Making a bootstrap see the offset charge of a loop of three Josephson junctions

Superconducting islands 1 and 2 and the ground, 0, are joined by the junctions 1–0, 1–2 and 2–0. A junction of the default area, 1, has capacitance C and Josephson energy 0.5, in units of e²/2C. A further capacitance 2C joins each of 1–0 and 2–0. H = 4(n − g)ᵀc⁻¹(n − g) + V, where c is the capacitance matrix in units of C, nⱼ = −i ∂/∂φⱼ counts Cooper pairs, with no cut-off, the offset charges are g = (0.4, 0.25), and
  V = −0.5 cos φ₁ − 0.5 cos φ₂ − 0.5 cos(φ₁ − φ₂).
Bound the ground energy E₀.

Bounds, including those on the charging energy, ε and the shift, are rounded outwards (lower ones down, upper ones up). Gaps and percentages come from the printed numbers.

Here c = [4, −1; −1, 4], so the charging energy at g = 0 is (16n₁² + 8n₁n₂ + 16n₂²)/15. With the offsets it is (400n₁² + 200n₁n₂ + 400n₂² − 370n₁ − 280n₂ + 109)/375. With uⱼ = exp(iφⱼ), n − g has the same commutators as n, so squares alone can't prove more than the ground energy at g = 0. But charges are integers, which makes each of these products P nonnegative:
  n₁(n₁ − 1), n₂(n₂ − 1), (n₁ + n₂)(n₁ + n₂ − 1), (n₁ − n₂)(n₁ − n₂ − 1)

Subtracting
  0.3n₁(n₁ − 1)
leaves the charging energy (575n₁² + 400n₁n₂ + 800n₂² − 515n₁ − 560n₂ + 218)/750, which is at least 0.0707 for all real n. Its offset can only raise the energy, so E₀ ≥ 0.0707 + min ε, where ε is the local energy of any exp F under (23n₁² + 16n₁n₂ + 32n₂²)/30 + V. Take
  F = 0.45 cos φ₁ + 0.33 cos φ₂ + 0.26 cos(φ₁ − φ₂)
  ∂₁F = −0.45 sin φ₁ − 0.26 sin(φ₁ − φ₂)
  ∂₂F = −0.33 sin φ₂ + 0.26 sin(φ₁ − φ₂)
  ε = −0.179645 − 0.22364 cos φ₁ − 0.2065 cos φ₂ + 0.077625 cos 2φ₁ + 0.0396 cos(φ₁ + φ₂) − 0.2016 cos(φ₁ − φ₂) + 0.05808 cos 2φ₂ + 0.0585 cos(2φ₁ − φ₂) + 0.06864 cos(φ₁ − 2φ₂) + 0.04394 cos(2φ₁ − 2φ₂)
A sum of squares proves ε ≥ −0.59, so E₀ ≥ −0.5193. On the charge states (0, 0), (0, 1), (1, −1), (1, 0), (1, 1),
  H = [109/375, −0.25, −0.25, −0.25, 0; −0.25, 229/375, 0, −0.25, −0.25; −0.25, 0, 619/375, −0.25, 0; −0.25, −0.25, −0.25, 139/375, −0.25; 0, −0.25, 0, −0.25, 1.224],
and the vector (1, 0.71, 0.27, 0.99, 0.3) gives E₀ ≤ −0.20.

Level L imposes ⟨O†O⟩ ≥ 0 on products of up to L of V's exponentials, or up to L − 1 and one charge, and ⟨O†PO⟩ ≥ 0 on products of up to L − 1. The duals are checked exactly. The gap is the distance to the best upper bound, relative to the shift E₀(g) − E₀(0) ≈ 0.0692.

L | free moments | lower bound without P | with P | gap | seconds
1 | 20 | −0.535 | −0.517 | 3.1 | 0.03
2 | 98 | −0.38983 | −0.32156 | 0.24 | 0.5
3 | 248 | −0.3753 | −0.3064 | 0.017 | 9

A trial state with all |nⱼ| ≤ 15 gives E₀ ≤ −0.3052. At g = 0, the last bound without P and a similar trial state put E₀(0) in [−0.3753, −0.3744], so the shift lies in [0.0680, 0.0701]. At level 2 the heaviest term with P is about 0.49 O†PO, with P = n₁(n₁ − 1) and O ≈ 1 − 0.1u₁ + 0.1u₂ − 0.1u₂⁻¹ − 0.1u₁⁻¹ − 0.1u₁⁻¹u₂, rounded to tenths and without any smaller terms.

kept at level 2 (selected cases) | lower bound | part of the full gain
no P | −0.38983 | 0%
only ⟨P⟩ ≥ 0 | −0.38303 | 10.0%
only single islands' P | −0.32598 | 93.5%
only P = n₁(n₁ − 1) | −0.34297 | 68.6%
only P = n₂(n₂ − 1) | −0.36894 | 30.6%
only P = (n₁ + n₂)(n₁ + n₂ − 1) | −0.36979 | 29.4%
everything | −0.32156 | 100%

The last optimum without P has ⟨n⟩ = g, and its least ⟨P⟩ is ⟨n₁(n₁ − 1)⟩ = −0.061, which no integer charge allows.

As the first offset varies, with the products P shifted to follow it:

g₁ | E₀, from level 2 and a trial state
0 | [−0.369, −0.349]
0.2 | [−0.351, −0.329]
0.6 | [−0.332, −0.313]
0.8 | [−0.363, −0.341]